Moment hierarchy for the transverse-field Ising antiferromagnet on the stacked anisotropic triangular lattice, J = (1, 0.6, 0.5), h = 2

Spins 1/2 with Pauli matrices X, Y, Z sit on the infinite stacked anisotropic triangular lattice (identical layers directly above each other). Its 3D cell has one site (A), and A(0,1,0) is A shifted by (0,1,0) cells. Each cell's four bonds form three symmetry classes:
class 1, J₁ = 1: A–A(0,1,0), A–A(1,−1,0) (in a layer, making sheets)
class 2, J₂ = 0.6: A–A(1,0,0) (in a layer, making chains)
class 3, J₃ = 0.5: A–A(0,0,1) (between layers, making chains)
H = Σ J ZᵢZⱼ − h Σ Xᵢ counts each bond once, with h = 2. Bound the ground-state energy per site, e.

Bounds and proved ranges are rounded outwards (lower ends down, upper ends up). Gaps and percentages come from the printed numbers.

Let z₁, z₂, z₃ be the means of ⟨ZZ⟩ over each class and x that of ⟨X⟩ over the sites. Then e = 2z₁ + 0.6 z₂ + 0.5 z₃ − 2x. Squares give a first bound. Products are symmetrized, so that anticommuting strings cancel, and a string outside H is bounded by ±1.
Call A site 0 and A(0,1,0), A(0,−1,0), A(1,−1,0), A(−1,1,0), A(1,0,0), A(−1,0,0), A(0,0,1), A(0,0,−1) sites 1 to 8, with T₁ = Z₀Z₁+Z₀Z₂+Z₀Z₃+Z₀Z₄, T₂ = Z₀Z₅+Z₀Z₆, T₃ = Z₀Z₇+Z₀Z₈ and T₄ = X₀. For V = −1.47 − 0.23 T₁ − 0.1 T₂ − 0.12 T₃ + T₄,
  0 ≤ V² = 2.1609 + 0.6762 T₁ + 0.294 T₂ + 0.3528 T₃ − 2.94 T₄ + 0.0529 T₁² + 0.046 T₁T₂ + 0.0552 T₁T₃ − 0.46 T₁T₄ + 0.01 T₂² + 0.024 T₂T₃ − 0.2 T₂T₄ + 0.0144 T₃² − 0.24 T₃T₄ + T₄².
On average T₁ = 4z₁, T₂ = 2z₂, T₃ = 2z₃, T₄ = x, T₁² ≤ 12 + 4z₂, T₁T₂ ≤ 4 + 4z₁, T₁T₃ ≤ 8, T₁T₄ = 0, T₂² ≤ 4, T₂T₃ ≤ 4, T₂T₄ = 0, T₃² ≤ 4, T₃T₄ = 0 and T₄² = 1, so 2.8888 z₁ + 0.7996 z₂ + 0.7056 z₃ − 2.94 x ≥ −4.6149.
Multiplying by 0.6803 gives e ≥ −3.13952 + R, with the remainder R = 0.03475 z₁ + 0.05604 z₂ + 0.01999 z₃ + 0.00009 x (rounded away from zero). Since z₁ ≥ −1, z₂ ≥ −1, z₃ ≥ −1 and x ≥ −1, R ≥ −0.11087. So e ≥ −3.2504.

Any state bounds e from above. These repeat a unit along the given cell vectors, perhaps with commuting or disjoint gates on top, so that interval arithmetic can evaluate them on the infinite lattice.
optimized unit | repeated by | e ≤
two unentangled spins | (1,0,0) (0,1,1) (0,1,−1) | −2.4263
two spins with 8 commuting gates exp(−iθSᶻSᶻ), one a bond, in local axes | (1,0,0) (0,1,1) (0,1,−1) | −2.4430
one 16-site cluster | (3,−2,0) (1,2,0) (0,0,2) | −2.4363
one 16-site cluster joined by two 4-site, two 3-site and one 2-site gate | (3,−2,0) (1,2,0) (0,0,2) | −2.4419

The matrix ⟨P†Q⟩ over any list of operators is positive semidefinite in every state. A ground state averaged over symmetries keeps its energy, so entries can be equated under translations and 8 point operations, and many vanish or coincide by spin symmetries and time reversal. Optimizing over the remaining entries, or moments, is a semidefinite program, whose dual certificate is verified in interval arithmetic. The list is centred on A, with 1 included, and reach is the sum of an operator's sites' distances from the centre, in bonds. For example, with A, A(0,1,0), A(1,0,0), A(0,0,1) as sites 0 to 3, the matrix's real part includes
P \ Q | Z₀ | Z₁ | Z₂ | Z₃ | iY₀
Z₀ | 1 | z₁ | z₂ | z₃ | x
Z₁ | z₁ | 1 | z₁ | ⟨Z₁Z₃⟩ | 0
Z₂ | z₂ | z₁ | 1 | ⟨Z₂Z₃⟩ | 0
Z₃ | z₃ | ⟨Z₁Z₃⟩ | ⟨Z₂Z₃⟩ | 1 | 0
iY₀ | x | 0 | 0 | 0 | 1

rung | operators added (how many) | moments | e ≥ | relative gap to −2.4430 | uncertified z₁, z₂, z₃, x | seconds
1 | X, Y, Z to reach 1 (27); H's own bond strings to reach 1 (8) | 43 | −2.5739 | 5.4% | −0.52, 0.07, −0.64, 0.63 | <0.1
2 | X, Y, Z to reach 2 (105); H's own bond strings to reach 4 (82) | 401 | −2.5181 | 3.1% | −0.57, 0.21, −0.67, 0.58 | 0.4
3 | other Pauli strings on bonds to reach 2 (112) | 999 | −2.4610 | 0.74% | −0.64, 0.55, −0.64, 0.60 | 2
4 | X, Y, Z to reach 3 (273); other Pauli strings on bonds to reach 3 (464) | 3614 | −2.4509 | 0.32% | −0.66, 0.61, −0.66, 0.58 | 30

Starting from rung 3's −2.4610, each group of operators is either dropped or extended by one shell, and the extensions' gains were used to choose rung 4:
operators | e ≥ if dropped | next reach (how many) | moments | e ≥ if extended
X, Y, Z | −2.5011 | 3 (273) | 1594 | −2.4577
H's own bond strings | −2.4868 | 5 (198) | 1579 | −2.4603
other Pauli strings on bonds | −2.5181 | 3 (464) | 2893 | −2.4523
Dropping other Pauli strings on bonds costs most, 0.0571 or 317% of that rung's gap. Of the extensions that were run, that of other Pauli strings on bonds gains most, 0.0087 or 48% of that rung's gap.

Rung 4 raises the −3.2504 worked out above to −2.4509, with a separate certificate that isn't printed. So −2.4509 ≤ e ≤ −2.4430, which is 0.0167 to 0.0246 below the unentangled state's −2.4263. Diagonalizing 16 sites with periods (2,−2,−1) (1,2,−1) (1,0,2) gives an uncertified −2.3142, which the upper bound rules out for the infinite lattice. Minimizing and maximizing a mean under rung 3 and e ≤ −2.4430 bounds it too.
symmetry-averaged mean | rung 4, uncertified | best trial state | proved range
z₁ | −0.662 | −0.692 | −0.771 to −0.428
z₂ | 0.607 | 0.670 | 0.121 to 0.753
z₃ | −0.659 | −0.683 | not run
x | 0.580 | 0.560 | 0.483 to 0.720
ZZ on A–A(1,0,1) (2 steps) | −0.613 | not run | −0.759 to −0.131
ZZ on A–A(0,1,1) (2 steps) | 0.640 | not run | 0.384 to 0.762
ZZ on A–A(1,1,1) (3 steps) | 0.586 | not run | −0.182 to 0.764
ZZ on A–A(1,−2,1) (3 steps) | −0.644 | not run | not run
ZZ on A–A(1,1,2) (4 steps) | −0.587 | not run | not run

At other values of h, rung 3 and a state with commuting gates, its repeating unit and angles chosen afresh for each row, give these bounds, beside the rung's uncertified means:
h | e ≥ | e ≤ | relative gap | z₁ | z₂ | z₃ | x | ZZ on A–A(1,0,1)
0.5 | −1.9331 | −1.9329 | 0.010% | −0.98 | 0.98 | −0.98 | 0.13 | −0.98
1 | −2.0336 | −2.0326 | 0.049% | −0.93 | 0.93 | −0.93 | 0.27 | −0.93
1.5 | −2.2067 | −2.2013 | 0.25% | −0.82 | 0.81 | −0.82 | 0.42 | −0.81
2.5 | −2.8083 | −2.7637 | 1.6% | −0.37 | 0.12 | −0.41 | 0.77 | −0.14
3 | −3.2234 | −3.1730 | 1.6% | −0.24 | 0.01 | −0.24 | 0.88 | −0.04
4 | −4.1533 | −4.1362 | 0.41% | −0.13 | −0.03 | −0.10 | 0.96 | 0.002